Which solvable potential comes closest to the soft-core Coulomb potential?

In the continuum in three dimensions, H = −½∇² + V(r) in atomic units, with V(r) = −1/√(r² + 4). With n radial nodes, bound the levels (n = 0, ℓ = 4), (n = 3, ℓ = 0), (n = 0, ℓ = 6) and (n = 2, ℓ = 3) by pointwise comparison with solvable potentials. Errors, in brackets, are relative to the binding energy.

Bounds are rounded outwards (lower ones down, upper ones up). Errors and the gap come from the printed numbers.

Let U be V plus the centrifugal term. If U − W ≥ c everywhere, min–max puts each level above c plus W's level, and U − W ≤ c puts it below. Each c is proved in interval arithmetic, for rounded parameters. Only some of the forms tried are listed. On each side the last is the best, leaving aside any that barely improves on a simpler one. Errors are measured from the middle of the node count's interval.

For n = 0, ℓ = 4, U = −1/√(r² + 4) + 10/r², and a validated node count gives −0.0198280 < E < −0.0198279.
- The Coulomb form, W = ½[s(s − 1)/r² − b/r], has the level ½[−b²/(2n + 2s)²]. With s = 5 and b = 1.98: W = 10/r² − 0.99/r and U − W ≥ −0.0002729, tightest at r ≈ 24. Adding ½[−(1.98/10)²] ≈ −0.0196020 gives E ≥ −0.019875 (0.24%).
- From below, the search found no gain from moving s away from 5 in the Coulomb form.
- The oscillator form, W = ½[s(s − 1)/r² + b²r²], has the level ½[b(4n + 2s + 1)]. With s = 5 and b = 0.00598: W = 10/r² + 0.0000178802r² and U − W ≤ −0.04934, tightest at r ≈ 30. Adding ½[0.00598·11] ≈ 0.03289 gives E ≤ −0.0164 (17%).
- Kratzer, with s = 5.15 and b = 2.09: W = 10.68625/r² − 1.045/r and U − W ≤ 0.0008295, tightest at r ≈ 25. Adding ½[−(2.09/10.3)²] ≈ −0.0205868 gives E ≤ −0.019757 (0.36%).
The gap is 0.60%. This is how far the two best curves lie from U:
r | 13 | 19 | 27 | 36 | 47
probability inside r | 2% | 14% | 50% | 84% | 98%
Coulomb, below | 0.000398 | 0.000036 | 0.000004 | 0.000038 | 0.000079
Kratzer, above | 0.000534 | 0.000073 | 0.000003 | 0.000066 | 0.000163

For n = 3, ℓ = 0, U = −1/√(r² + 4), and a validated node count gives −0.02432 < E < −0.02431.
- Coulomb, with s = 1 and b = 1.96: W = −0.98/r and U − W ≥ −0.00078, tightest at r ≈ 17. Adding ½[−(1.96/8)²] ≈ −0.03001 gives E ≥ −0.0308 (27%).
- Oscillator, with s = 1 and b = 0.00232: W = 0.0000026912r² and U − W ≤ −0.02627, tightest at r ≈ 57. Adding ½[0.00232·15] ≈ 0.01740 gives E ≤ −0.0088 (64%).
- Kratzer, with s = 1.76 and b = 2.08: W = 0.6688/r² − 1.04/r and U − W ≤ 0.00067, tightest at r ≈ 28. Adding ½[−(2.08/9.52)²] ≈ −0.023868 gives E ≤ −0.0231 (5.0%).

For n = 0, ℓ = 6, U = −1/√(r² + 4) + 21/r², and a validated node count gives −0.0101829 < E < −0.0101828.
- Coulomb, with s = 7 and b = 1.99: W = 21/r² − 0.995/r and U − W ≥ −0.0000964, tightest at r ≈ 35. Adding ½[−(1.99/14)²] ≈ −0.0101023 gives E ≥ −0.010199 (0.16%).
- Oscillator, with s = 7 and b = 0.00241: W = 21/r² + 0.00000290405r² and U − W ≤ −0.02695, tightest at r ≈ 56. Adding ½[0.00241·15] ≈ 0.01808 gives E ≤ −0.0088 (14%).
- Kratzer, with s = 7.1 and b = 2.05: W = 21.655/r² − 1.025/r and U − W ≤ 0.0002547, tightest at r ≈ 47. Adding ½[−(2.05/14.2)²] ≈ −0.0104208 gives E ≤ −0.010166 (0.17%).

For n = 2, ℓ = 3, U = −1/√(r² + 4) + 6/r², and a validated node count gives −0.013690 < E < −0.013689.
- Coulomb, with s = 4 and b = 1.99: W = 6/r² − 0.995/r and U − W ≥ −0.000097, tightest at r ≈ 35. Adding ½[−(1.99/12)²] ≈ −0.013750 gives E ≥ −0.01385 (1.2%).
- Oscillator, with s = 4 and b = 0.00162: W = 6/r² + 0.0000013122r² and U − W ≤ −0.02068, tightest at r ≈ 72. Adding ½[0.00162·17] ≈ 0.01377 gives E ≤ −0.0069 (50%).
- Kratzer, with s = 4.18 and b = 2.05: W = 6.6462/r² − 1.025/r and U − W ≤ 0.000259, tightest at r ≈ 47. Adding ½[−(2.05/12.36)²] ≈ −0.013754 gives E ≤ −0.01349 (1.5%).

By these comparisons, the step from (n = 3, ℓ = 0) up to (n = 0, ℓ = 4) is between 0.0032 and 0.0111, which proves their order.